A Delsarte–Yudin test of a regular simplex with 20 vertices with all antipodes as a ground state of 1/r⁴ on S¹⁸

N = 40 classical particles lie on the unit sphere in ℝ¹⁹, and r is the chord between two. The energy E sums 1/r⁴ over all 780 pairs, and E₀ is its minimum. The candidate is the vectors in ℝ²⁰ with 1 entry 19 and 19 entries −1, normalized, in the hyperplane of zero sum, together with their negatives.

Bounds are rounded outwards (lower ones down, upper ones up). Unlike other decimals, differences from a bound (also as percentages) use its printed value.

Each has squared length 380. Moving j of the positive entries, in C(1, j) C(19, j) ways, lowers the dot product by 400j, so the inner product of the unit vectors is 1 − (20/19)j. The negatives repeat each count with the opposite sign.

With t = x·y = 1 − r²/2, a pair has f(t) = 1/(2 − 2t)². The zonal polynomials of S¹⁸ are P₁ = t, P₂ = (19t² − 1)/18, P₃ = (7t³ − t)/6, P₄ = (161t⁴ − 42t² + 1)/120, … Decimals are calculated from unrounded values, and then rounded.
t | partners n | f | P₂ | P₃ | P₄
−1 | 1 | 1/16 | 1 | −1 | 1
−1/19 | 19 | 361/1600 | −1/19 | 59/6859 | 961/130321
1/19 | 19 | 361/1296 | −1/19 | −59/6859 | 961/130321
So E/N = ½ Σ n f = 1249579/259200. The candidate's structure factors S_k = 1 + Σ n P_k are S₁ = 0, S₂ = 0, S₃ = 0, S₄ = 15640/6859, so it's a 3-design. Any configuration's S_k are sums of squares, and for h = Σ c_k P_k,
2E/N = 40c₀ − h(1) + Σ n (f − h) + Σ_(k≥1) c_k S_k.
A bound needs h ≤ f and c₁, c₂, … ≥ 0.

Interpolating f at its own −1, −1/19, −1/19, 1/19, 1/19 gives Newton coefficients 1/16, 551/3200, 1083/4000, 0.411487, 0.567026, and h = 0.293933 + 0.644039 P₁ + 0.854284 P₂ + 0.864306 P₃ + 0.422628 P₄. It proves E₀/N ≥ 4.3390, and misses the candidate by (c₄S₄)/2 ≈ 0.482.

In an ideal 3-design, the 39 partners would have Σt = −1, Σt² = 21/19, Σt³ = −1. Gauss quadrature puts them at the roots of 190t² + 171t − 1, that is at −0.9058, 0.0058, with weights 1.35, 37.65. Let h touch f nearby. The divided differences of f at −6/7, −6/7, 0, 0 are
order 0: 49/676, 49/676, 1/4, 1/4
order 1: 343/4394, 35/169, 1/2
order 2: 1323/8788, 231/676
order 3: 490/2197
Newton's products expand as
t + 6/7 = 6/7 + P₁
(t + 6/7)² = 733/931 + (12/7) P₁ + (18/19) P₂
(t + 6/7)²t = 12/133 + (43/49) P₁ + (216/133) P₂ + (6/7) P₃
So h = 23213/83486 + (2337/4394) P₁ + (42147/83486) P₂ + (420/2197) P₃. The slack f − h = (49/8788)(t + 6/7)²t²(53 − 40t)/(1 − t)² is nonnegative on [−1, 1). Hence E₀/N ≥ (40c₀ − h(1))/2 = (40 × 23213/83486 − 509/338)/2, and
4.8079 ≤ E₀/N ≤ 4.8210.

These bounds differ by 0.0131, which is 1.2% of the 1.10 saved over random positions. Of the slack, 10.2% comes from t = −1, 36.5% from t = −1/19 and 53.3% from t = 1/19. The best of 100 numerical descents has the candidate's energy, to 0.01% of the gap, so its optimality is left open here.

Lower degrees give 4.63 (degree 1, contacts at −0.026) and 4.797 (degree 2, contacts at −1, 0.003).